Whole electrons as constraints: BCl⁻ as its bond stretches, (9e, 7o)

The bond length is set to r = 1.92, 2.8, 3.3 and 3.8 Å. At each point H is the Coulomb Hamiltonian of 9 electrons in the 7 active orbitals of a ²B₁ CASSCF/cc-pVDZ solution, with 7 inner orbitals (5 a₁, 1 b₁, 1 b₂) kept full. This finite model is defined by its integrals in double precision, and its lower bounds say nothing about the continuum.

The active orbitals are rotated to diagonalize their Löwdin population on one side of the bond, A (B), assigned to A if that exceeds ½, and made natural within each side. At 3.8 Å, A has orbitals 1, 2, 3 and 4 of these (C2v labels):
1 (a₁): B 2sσ
2 (b₁): B 2pπ
3 (a₁): B 2pσ
4 (b₂): B 2pπ
5 (b₁): Cl 3pπ
6 (b₂): Cl 3pπ
7 (a₁): Cl 3pσ

E(r) is H's lowest doublet eigenvalue, in millihartree (mEh) from −484.140 hartree, and the stretching energy is E(3.8 Å) − E(1.92 Å). Do the density-matrix lower bounds share out fractions of an electron, and what does it buy to forbid that?

Energy bounds are rounded outwards (lower ones down, upper ones up). The gaps and percentages that follow come from the printed numbers, and are rounded up where marked ≤.

⟨H⟩ is linear in the one- and two-electron density matrices (the moments), so its minimum under conditions that every state obeys is a lower bound, here certified in interval arithmetic. The minimizing moments are called the optimum. With annihilators a, occupations n = a†a and their total N, ⟨B†B⟩ ≥ 0 for any linear combination B of monomials aa (D), a†a† (Q) or a†a (G). For aaa (T1) or a†aa (T2), the three-electron terms cancel in ⟨B†B + BB†⟩ ≥ 0. With S_z = S = 1/2, the sum rules are ⟨X(N↑ − 5)⟩ = ⟨X(N↓ − 4)⟩ = ⟨XS₊⟩ = 0 for X = 1 or a†a.

A count K, meaning a sum of occupations with integer coefficients, has integer eigenvalues, so ⟨(K − j)(K − j − 1)⟩ ≥ 0 for every whole j. This cut is linear in the moments. It says that if ⟨K⟩ has the fractional part f, then K's variance is at least f(1 − f), where G only asks for 0.

Full CI gives a numerically exact trial state Ψ, and a stretching energy of 27.396 mEh. Each lower bound below is followed by its gap to the trial energy, as a share of that. N_A counts the active electrons on A, and is listed by its mean and variance (rounded and uncertified).
r | E ≤ | N_A in Ψ | E ≥ by DQG | its N_A | E ≥ by DQG+T1+T2 | its N_A
1.92 Å | 0.410 | 3.609, 0.386 | −2.32 (10%) | 3.615, 0.381 | 0.385 (0.091%) | 3.610, 0.386
2.8 Å | 13.435 | 3.135, 0.121 | 12.531 (3.3%) | 3.141, 0.124 | 13.432 (0.011%) | 3.135, 0.121
3.3 Å | 22.108 | 3.056, 0.053 | 21.634 (1.7%) | 3.059, 0.056 | 22.107 (≤ 0.0037%) | 3.056, 0.053
3.8 Å | 27.806 | 3.022, 0.021 | 27.477 (1.2%) | 3.025, 0.024 | 27.805 (≤ 0.0037%) | 3.022, 0.021
At 3.8 Å neither optimum clearly breaks the cut for N_A, but other counts can still be too sharp.

At 3.8 Å, Ψ has the leading weights |2100222⟩ 0.923, |0102222⟩ 0.027, |0120222⟩ 0.022, |2110221⟩ 0.019 (digits are occupations), and the mean occupations 1.89, 1.00, 0.07, 0.06, 2.00, 2.00, 1.98. The DQG optimum has 1.90, 0.99, 0.07, 0.06, 2.00, 2.00, 1.98. A search over coefficients 0 and ±1 now adds, at first one at a time, cuts that are violated by over 0.001 (n with no arrow counts both spins). Each line describes the optimum under the cuts above it, only the first few are shown, and a sum marked ≈ was taken before rounding. From DQG, each line's cut is the best of up to six tried.

From DQG, where E ≥ 27.477:
K = n₁↑ + n₃↑ + n₄↓ has the mean 1.0180 and the variance 0.0151, below 0.0180×0.9820 = 0.0177 (in Ψ, 1.0151 and 0.0148). Imposing ⟨(K − 1)(K − 2)⟩ ≥ 0 gives E ≥ 27.617, with 43% of the gap closed.
K = n₁↓ + n₂↓ + n₃↓ + n₄↑ has the mean 1.0183 and the variance 0.0152, below 0.0183×0.9817 = 0.0180 (in Ψ, 1.0108 and 0.0107). Imposing ⟨(K − 1)(K − 2)⟩ ≥ 0 gives E ≥ 27.656, with 54% of the gap closed so far.

At 2.8 Å, the orbitals are 1 [B 2sσ, a₁], 2 [B 2pπ, b₁], 3 [B 2pσ, a₁], 4 [B 2pπ, b₂], 5 [Cl 3pπ, b₁], 6 [Cl 3pπ, b₂] and 7 [Cl 3pσ, a₁], with the first 4 on A. Ψ has the leading weights |2100222⟩ 0.818, |2110221⟩ 0.109, |0102222⟩ 0.026, |0120222⟩ 0.015, and the mean occupations 1.90, 1.01, 0.16, 0.07, 1.99, 1.99, 1.88. The DQG optimum has 1.90, 1.00, 0.16, 0.08, 1.99, 1.99, 1.88.

From DQG, where E ≥ 12.531:
K = n₂↑ + n₄↑ + n₆↑ − n₄↓ has the mean 1.9872 and the variance 0.0106, below 0.9872×0.0128 = 0.0126 (in Ψ, 1.9880 and 0.0120). Imposing ⟨(K − 1)(K − 2)⟩ ≥ 0 gives E ≥ 12.576, with 5.0% of the gap closed.
K = n₁ + n₃ + n₄ + n₇↑ has the mean 3.0747 and the variance 0.0663, below 0.0747×0.9253 = 0.0691 (in Ψ, 3.0690 and 0.0649). Imposing ⟨(K − 3)(K − 4)⟩ ≥ 0 gives E ≥ 12.611, with 8.8% of the gap closed so far.
K = n₂ + n₅ + n₇↑ has the mean 3.9335 and the variance 0.0603, below 0.9335×0.0665 = 0.0621 (in Ψ, 3.9405 and 0.0560). Imposing ⟨(K − 3)(K − 4)⟩ ≥ 0 gives E ≥ 12.630, with 11% of the gap closed so far.
K = n₁↓ + n₄↓ + n₆↓ − n₂↑ − n₄↑ − n₆↑ has the mean −0.0470 and the variance 0.0436, below 0.9530×0.0470 = 0.0448 (in Ψ, −0.0463 and 0.0443). Imposing ⟨K(K + 1)⟩ ≥ 0 gives E ≥ 12.640, with 12% of the gap closed so far.

The lower bounds after up to 11 such cuts each, with the share of each gap that the cut for N_A alone closes, and that all of them close (– if the search found none violated by over 0.001 at the start, or there was no gap):
r | DQG and cuts | N_A alone | all cuts | DQG+T1+T2 and cuts | N_A alone | all cuts
1.92 Å | −2.30 (9.9%) | – | 0.7% | 0.385 (0.091%) | – | –
2.8 Å | 12.640 (2.9%) | – | 12% | 13.432 (0.011%) | – | –
3.3 Å | 21.777 (1.2%) | – | 30% | 22.107 (≤ 0.0037%) | – | –
3.8 Å | 27.656 (0.55%) | – | 54% | 27.805 (≤ 0.0037%) | – | –

At 3.8 Å, DQG with cuts (9.1 s, the whole search included) is still looser than DQG+T1+T2 without (5.8 s). In this orbital space the stretching energy is at least 27.477 − 0.410 = 27.067 mEh by DQG, and at least 27.805 − 0.410 = 27.395 by DQG+T1+T2.